One proton and three neutrons in the 0g9/2 shell with a delta force: bounds on the lowest I = 2, T = 1 level

One proton and three neutrons occupy one j = 9/2 orbit, a finite basis of 20 states, as in the simplest model of ⁸⁴Nb on a ⁸⁰Zr core. In MeV,
H = −2 n₀ − 1.03 n₁ − 0.48 n₂ − 0.45 n₃ − 0.25 n₄ − 0.36 n₅ − 0.15 n₆ − 0.4 n₇ − 0.08 n₈ − 0.73 n₉,
where n_J counts the pairs of angular momentum J = 0, …, 9 (isospin 1 for even J, 0 for odd). The pair energies are those of an attractive contact force, scaled and rounded. Bound E, the lowest of the four levels with total spin I = 2 and isospin T = 1.

Bounds are rounded outwards (lower ones down, upper ones up), and the certificate's collected terms down. Gaps and percentages come from the printed numbers.

⟨H⟩ depends only on the mean n_J ≥ 0, so minimizing it under any conditions that every state obeys bounds E from below. There are 4·3/2 = 6 pairs, so E ≥ 6·(−2) = −12. Written as a sum over pairs, T² fixes Y = n₀ + n₂ + n₄ + n₆ + n₈ at T(T + 1)/2 + 3·4·2/8 = 4. Likewise I² fixes X = 2 n₁ + 6 n₂ + 12 n₃ + 20 n₄ + 30 n₅ + 42 n₆ + 56 n₇ + 72 n₈ + 90 n₉ at I(I + 1) + 4·2·j(j + 1) = 6 + 198 = 204. These sum rules give −8.82, at n₀ = 11/3, n₈ = 1/3 and n₉ = 2.

The square of the rank-k multipole operator (k = 2, …, 9) can't be negative. Recoupled into pairs, it is G_k = 4 + 2 Σ R_k(J) n_J ≥ 0, with R_k(J) = −10(−1)^J{9/2 9/2 J; 9/2 9/2 k} (a 6j symbol). The isovector one (k ≥ 1) is G′_k = 12 + 2 (Σ_(J even) − 3 Σ_(J odd)) R_k(J) n_J ≥ 0. The SO(5) quasi-spin Casimir gives n₀ = [(4 − v)(22 − v)/4 + t(t + 1) − 2]/10 at seniority v and reduced isospin t. State counting allows (v, t) = (2, 1) and (4, 1), with n₀ = 1 and 0, so n₀ ≤ 1.

Of these 18 inequalities the minimum violates six. Each step imposes the violated one that raises the bound most. Only the closest runners-up are named, and bounds come from the unrounded minima.
1. Imposing n₀ ≤ 1 gives E ≥ −4.87, at n₀ = 1, n₂ = 32/11, n₈ = 1/11 and n₉ = 2. In its place, G₅ (which was −3.3) would give −6.98, G₉ (which was −3.3) would give −7.15 and G₇ (which was −3.3) would give −7.21.
2. G₉ = 4 − (92378 n₀ − 75582 n₁ + 50388 n₂ − 27132 n₃ + 11628 n₄ − 3876 n₅ + 969 n₆ − 171 n₇ + 19 n₈ − n₉)/46189 is −1.17 there. Imposing G₉ ≥ 0 gives E ≥ −4.78, at n₀ = 1, n₁ ≈ 0.3797, n₂ ≈ 2.403, n₈ ≈ 0.5972 and n₉ ≈ 1.620. In its place, G′₁ (which was −4.8) would give −4.79.
Now all 18 hold. For a certificate, subtract the conditions with rounded multipliers, collect terms, and give all 6 pairs the lowest coefficient:
H ≥ H − 1.422 (1 − n₀) − 0.0755 G₉ − 0.7367 (Y − 4) − 0.004813 (X − 204)
≥ 2.204 − 1.164 n₀ − 1.164 n₁ − 1.164 n₂ − 0.553 n₃ − 1.064 n₄ − 0.511 n₅ − 1.088 n₆ − 0.670 n₇ − 1.164 n₈ − 1.164 n₉
≥ 2.204 − 6·1.164 ≥ −4.78.
Leaving out one group at a time, the linear program falls to −6.03 without seniority and to −4.79 without the odd-rank G_k, and can spare the G′_k or the even-rank G_k.

Trial states in this sector bound E from above. One of greatest G₂, with n_J ≈ 0.38, 0.32, 1.63, 0.59, 0.90, 0.09, 0.09, 0.01, 1.00, 1.00, gives E ≤ −3.22. The best I = 2, T = 1 vector in 82 determinants (20 ms), with n_J ≈ 0.94, 0.09, 1.19, 0.27, 0.42, 0.45, 0.60, 0.62, 0.84, 0.57, gives E ≤ −3.76. The best vector's excess of 1.02 MeV over −4.78 comes from the certificate's terms (multiplier times value in the unrounded state), led by 0.494·0.622 for n₇ (30%), 0.653·0.451 for n₅ (29%), 0.611·0.267 for n₃ (16%), 1.422·0.0562 for (1 − n₀) (8%) and 0.0755·1.04 for G₉ (8%).

For O of the form a†a†a† (T1) or a†a†a (T2), the three-body terms of O†O + OO† ≥ 0 cancel, which leaves 49 matrix conditions on the n_J, of size ≤ 10. Step 2 violates eleven, above all T2 at rank 9/2 and isospin 1/2. That one implies −50 n₀ + 202 n₁ − 27 n₂ + 144 n₃ + 14 n₄ + 79 n₅ + 31 n₆ + 18 n₇ + 40 n₈ − 23 n₉ ≥ 0, where step 2 has −52, and this cut alone gives −4.72. With all 49, a minimum (uncertified) has n_J ≈ 1.00, 0.56, 1.79, 0.00, 0.48, 0.00, 0.00, 0.00, 0.73, 1.44.
conditions | E ≥ | gap | time
sum rules | −8.82 | 284% | <1 ms
linear program | −4.78 | 57% | 3 ms
+ T1 | −4.78 | 57% | 40 ms
+ T2 | −4.67 | 51% | 0.1 s
Gaps to the upper bound are shares of the 1.78 MeV of binding below −1.98, the mean energy of all T = 1 states. So −4.67 ≤ E ≤ −3.76 MeV, with the lower bound from the T2 row, whose own certificate isn't printed.

For 4 nucleons and I = 2, each isospin has its own value of Y, and so its own two lower bounds and upper bound:
T | levels | linear program | + T1, T2 | E ≤
0 | 6 | −5.72 | −5.64 | −5.17
1 | 4 | −4.78 | −4.67 | −3.76
2 | 2 | −2.60 | −2.55 | −2.47
This proves that T = 0 lies lowest, by at least 0.50 MeV.